Ground-state bootstrap of a soft mode with three components

On the whole of ℝ³, with ħ = 1, H = ½(p_x² + p_y² + p_z²) + V and
  V = 0.25(x² + y² + z²) + 0.5(x² + y² + z²)² + 0.25(x²y² + x²z² + y²z²) + 0.5(x² + y² + z²)³ + 0.5(xy + yz + xz).
Bound the ground energy E₀ on both sides.

Bounds, including derived ones, are rounded outwards (lower ones down, upper ones up). Widths, growth factors and percentages come from the printed numbers, and keep two significant digits.

Expanded, V = 0.5x⁶ + 1.5x⁴y² + 1.5x⁴z² + 1.5x²y⁴ + 3x²y²z² + 1.5x²z⁴ + 0.5y⁶ + 1.5y⁴z² + 1.5y²z⁴ + 0.5z⁶ + 0.5x⁴ + 1.25x²y² + 1.25x²z² + 0.5y⁴ + 1.25y²z² + 0.5z⁴ + 0.25x² + 0.5xy + 0.5xz + 0.25y² + 0.5yz + 0.25z². The ground state is invariant under (x, y, z) → (−x, −y, −z), (y, z) → (z, y) and (x, y) → (y, x). The partial derivatives of V are
  V_x = 3x⁵ + 6x³y² + 6x³z² + 3xy⁴ + 6xy²z² + 3xz⁴ + 2x³ + 2.5xy² + 2.5xz² + 0.5x + 0.5y + 0.5z
  V_y = 3x⁴y + 6x²y³ + 6x²yz² + 3y⁵ + 6y³z² + 3yz⁴ + 2.5x²y + 2y³ + 2.5yz² + 0.5x + 0.5y + 0.5z
  V_z = 3x⁴z + 6x²y²z + 6x²z³ + 3y⁴z + 6y²z³ + 3z⁵ + 2.5x²z + 2.5y²z + 2z³ + 0.5x + 0.5y + 0.5z
Stationarity, ⟨[H, O]⟩ = 0, gives
  O = xp_x: ⟨p_x²⟩ = 3⟨x⁶⟩ + 6⟨x⁴y²⟩ + 6⟨x⁴z²⟩ + 3⟨x²y⁴⟩ + 6⟨x²y²z²⟩ + 3⟨x²z⁴⟩ + 2⟨x⁴⟩ + 2.5⟨x²y²⟩ + 2.5⟨x²z²⟩ + 0.5⟨x²⟩ + 0.5⟨xy⟩ + 0.5⟨xz⟩
So E₀ = ⟨ε⟩, with ε = 2x⁶ + 6x⁴y² + 6x⁴z² + 6x²y⁴ + 12x²y²z² + 6x²z⁴ + 2y⁶ + 6y⁴z² + 6y²z⁴ + 2z⁶ + 1.5x⁴ + 3.75x²y² + 3.75x²z² + 1.5y⁴ + 3.75y²z² + 1.5z⁴ + 0.5x² + xy + xz + 0.5y² + yz + 0.5z².

Every state has ⟨O†O⟩ ≥ 0, and the ground state also has ⟨O†[H, O]⟩ ≥ 0, as O cannot lower its energy.

Give weight 1 to x, y and z and weight 3 to each momentum. Both conditions, for all O up to a total weight, and stationarity, for products of two such O, form a semidefinite program in the moments. Its least and greatest ⟨H⟩ bound E₀, and its duals are checked exactly. The width between the bounds is relative to the zero-point energy, E₀ − min V ≈ 2.70.

constraints | free moments | lower | upper | width | seconds
⟨V⟩ with position moments only | 13 | −0.0001 | none | — | 0.05
weight 3, without ⟨O†[H, O]⟩ ≥ 0 | 13 | 2.647 | none | — | 0.06
weight 3 (23 operators) | 17 | 2.647 | 3.12 | 0.18 | 0.09
weight 4 (47 operators) | 38 | 2.678 | 2.7043 | 0.0097 | 0.5
weight 5 (86 operators) | 67 | 2.69805 | 2.69906 | 3.7×10⁻⁴ | 2
weight 6 (150 operators) | 107 | 2.698682 | 2.698706 | 8.9×10⁻⁶ | 8
weight 7 (249 operators) | 170 | 2.69869465 | 2.69869467 | 7.4×10⁻⁹ | 64

Trial states give E₀ ≤ 2.731 (Hartree product) and E₀ ≤ 2.69869474 (24 oscillator states a variable). The bootstrap's upper bound passes the first at weight 4.

With constraints left out at weight 5, each bound's distance from the opposite end of the best interval, [2.69869465, 2.69869467], grows by the factor in brackets:

restriction | lower | upper
no O above weight 3 mixes variables | 2.677 (×34) | 2.98 (×770)
no O above weight 3 mixes three variables | 2.69790 (×1.2) | 2.69958 (×2.4)
⟨O†O⟩ only without momenta | 1.92 (×1200) | 2.746 (×130)
⟨O†[H, O]⟩ ≥ 0 only to weight 4, stationarity kept | 2.69800 (×1.1) | 2.7043 (×15)
⟨O†O⟩ only to weight 4 | 2.686 (×20) | 2.7020 (×9.0)

The same constraints bound other means. The further columns are uncertified.

mean of | certified at weight 5 | a loose optimum at weight 3, without ⟨O†[H, O]⟩ ≥ 0 | Hartree product state
x² | [0.20600, 0.20629] | 0.21 | 0.20
xy | [−0.007101, −0.007026] | −0.0065 | 0 within 10⁻⁴
x⁴ | [0.11721, 0.11746] | 0.13 | 0.11
p_x² | [1.24724, 1.24784] | 1.22 | 1.26

O = y − z − 0.1x²y + 0.1x²z + 0.01xy² − 0.01xz² − 0.09y³ + 0.1y²z − 0.1yz² + 0.09z³ has zero mean, ⟨O[H, O]⟩ ≤ 0.823 and ⟨O²⟩ ≥ 0.3539, so E₁ − E₀ ≤ 2.326 (diagonalization gives 2.324). The variance of x is at least 0.206, so the dipole sum rule makes its polarizability at least 4 × 0.206² ≥ 0.169. A Gaussian with variances 0.19, 0.19 and 0.19 gives E₀ ≤ 2.7742, above the best upper bound by 2.8% of the zero-point energy.